A sum of squares for free fermions on a graph of seven sites and seven bonds

The c are fermion operators, and n = c†c. There are N particles. Enclose the lowest eigenvalue E₀ of
  H = −n₁ − n₂ − n₄ − (3c†₁c₂ + 3c†₁c₃ + 3c†₂c₄ + 3c†₃c₅ + 3c†₄c₆ + 3c†₅c₆ + 3c†₅c₇ + h.c.); N = 2

Bounds are rounded outwards (lower ones down, upper ones up). Unless stated otherwise, percentages come from the rounded numbers as printed.

The aim is to write the energy as a constant plus squares A†A, whose means cannot be negative. H is unchanged by complex conjugation and the site permutation (1 4)(3 6). Average the ground state over the group that these generate, and write ≃ between operators that then have equal means. Then H ≃ −2n₁ − n₂ − 12c†₁c₂ − 12c†₁c₃ − 12c†₃c₅ − 6c†₅c₇. Take
  A₁ = 2c₃ − 8c₅ + 3c₆ + 9c₇
    A₁†A₁ = 4n₃ + 64n₅ + 9n₆ + 81n₇ − (16c†₃c₅ − 6c†₃c₆ − 18c†₃c₇ + 24c†₅c₆ + 72c†₅c₇ − 27c†₆c₇ + h.c.) ≃ 13n₃ + 64n₅ + 81n₇ − 80c†₃c₅ + 12c†₃c₆ + 90c†₃c₇ − 144c†₅c₇
  A₂ = 4c₁ − 6c₂ − 3c₃ + 5c₄
    A₂†A₂ = 16n₁ + 36n₂ + 9n₃ + 25n₄ − (24c†₁c₂ + 12c†₁c₃ − 20c†₁c₄ − 18c†₂c₃ + 30c†₂c₄ + 15c†₃c₄ + h.c.) ≃ 41n₁ + 36n₂ + 9n₃ − 108c†₁c₂ − 24c†₁c₃ + 40c†₁c₄ − 30c†₁c₆ + 36c†₂c₃
  A₃ = 5c₁ + c₂ − 8c₃ − 3c₄ + 4c₅ + 2c₇
    A₃†A₃ = 25n₁ + n₂ + 64n₃ + 9n₄ + 16n₅ + 4n₇ + (5c†₁c₂ − 40c†₁c₃ − 15c†₁c₄ + 20c†₁c₅ + 10c†₁c₇ − 8c†₂c₃ − 3c†₂c₄ + 4c†₂c₅ + 2c†₂c₇ + 24c†₃c₄ − 32c†₃c₅ − 16c†₃c₇ − 12c†₄c₅ − 6c†₄c₇ + 8c†₅c₇ + h.c.) ≃ 34n₁ + n₂ + 64n₃ + 16n₅ + 4n₇ + 4c†₁c₂ − 80c†₁c₃ − 30c†₁c₄ + 16c†₁c₅ + 48c†₁c₆ + 8c†₁c₇ − 16c†₂c₃ + 8c†₂c₅ + 4c†₂c₇ − 64c†₃c₅ − 32c†₃c₇ + 16c†₅c₇
  A₄ = 2c†₁ + 2c†₂ + 2c†₃ + 2c†₄ + 2c†₅ + 2c†₆ + c†₇
    A₄†A₄ = 25 − 4n₁ − 4n₂ − 4n₃ − 4n₄ − 4n₅ − 4n₆ − n₇ − (4c†₁c₂ + 4c†₁c₃ + 4c†₁c₄ + 4c†₁c₅ + 4c†₁c₆ + 2c†₁c₇ + 4c†₂c₃ + 4c†₂c₄ + 4c†₂c₅ + 4c†₂c₆ + 2c†₂c₇ + 4c†₃c₄ + 4c†₃c₅ + 4c†₃c₆ + 2c†₃c₇ + 4c†₄c₅ + 4c†₄c₆ + 2c†₄c₇ + 4c†₅c₆ + 2c†₅c₇ + 2c†₆c₇ + h.c.) ≃ 25 − 8n₁ − 4n₂ − 8n₃ − 4n₅ − n₇ − 16c†₁c₂ − 16c†₁c₃ − 8c†₁c₄ − 16c†₁c₅ − 16c†₁c₆ − 8c†₁c₇ − 16c†₂c₃ − 8c†₂c₅ − 4c†₂c₇ − 16c†₃c₅ − 8c†₃c₆ − 8c†₃c₇ − 4c†₅c₇
  (Σn − 2) ≃ −2 + 2n₁ + n₂ + 2n₃ + n₅ + n₇, whose mean is 0
Let W = A₁†A₁ + 2A₂†A₂ + 2A₃†A₃ + 2A₄†A₄ − 87(Σn − 2), and compare it with the energy term by term:
operator | coefficient in W | in 20H
c†₁c₂ | 2·(−108) + 2·4 + 2·(−16) = −240 | −240
c†₁c₃ | 2·(−24) + 2·(−80) + 2·(−16) = −240 | −240
c†₃c₅ | −80 + 2·(−64) + 2·(−16) = −240 | −240
c†₅c₇ | −144 + 2·16 + 2·(−4) = −120 | −120
n₁ | 2·41 + 2·34 + 2·(−8) − 87·2 = −40 | −40
n₂ | 2·36 + 2 + 2·(−4) − 87 = −21 | −20
n₃ | 13 + 2·9 + 2·64 + 2·(−8) − 87·2 = −31 | 0
c†₃c₆ | 12 + 2·(−8) = −4 | 0
c†₃c₇ | 90 + 2·(−32) + 2·(−8) = 10 | 0
n₅ | 64 + 2·16 + 2·(−4) − 87 = 1 | 0
n₇ | 81 + 2·4 + 2·(−1) − 87 = 0 | 0
c†₁c₄ | 2·40 + 2·(−30) + 2·(−8) = 4 | 0
c†₂c₃ | 2·36 + 2·(−16) + 2·(−16) = 8 | 0
c†₁c₆ | 2·(−30) + 2·48 + 2·(−16) = 4 | 0
c†₁c₅ | 2·16 + 2·(−16) = 0 | 0
c†₁c₇ | 2·8 + 2·(−8) = 0 | 0
c†₂c₅ | 2·8 + 2·(−8) = 0 | 0
c†₂c₇ | 2·4 + 2·(−4) = 0 | 0
1 | 2·25 − 87·(−2) = 224 | 0
So 20H ≃ W − 224 + n₂ + 31n₃ − n₅ − 4c†₁c₄ − 4c†₁c₆ − 8c†₂c₃ + 4c†₃c₆ − 10c†₃c₇. As ⟨W⟩ ≥ 0 and products of n's have means in [0, 1] and the other terms in [−½, ½], E₀ ≥ (−224 − 1 − 2 − 2 − 4 − 2 − 5)/20 = −12.

For an upper bound, fill the orthogonal orbitals (2, 1, 3, 2, 4, 3, 2) and (3, 4, 0, 3, −3, 0, −2). Then γᵢⱼ = ⟨c†ᵢcⱼ⟩ is the sum of vᵢvⱼ/|v|² over the orbitals v, so γ₁₁ = γ₄₄ = 13/47, γ₂₂ = 17/47, γ₃₃ = γ₆₆ = 9/47, γ₅₅ = 25/47, γ₇₇ = 8/47, γ₁₂ = γ₂₄ = γ₅₇ = 14/47, γ₁₃ = γ₄₆ = 6/47, γ₃₅ = γ₅₆ = 12/47. This gives −18·(14/47) − 12·(6/47) − 12·(12/47) = −468/47 from the hopping and −2·(13/47) − 17/47 = −43/47 from the site terms. So ⟨H⟩ = −511/47 ≤ −10.8723.

Hence −12 ≤ E₀ ≤ −10.8723, a gap of 11% of the energy that the trial state gains by hopping (9.957). Numerically (uncertified) E₀ ≈ −11.0247, so the lower bound has 86% of the slack. Of the unrounded lower bound's slack in the ground state, in shares rounded to add up, the squares in turn hold under 1%, under 1%, 3%, 1%, and the leftover terms 96%.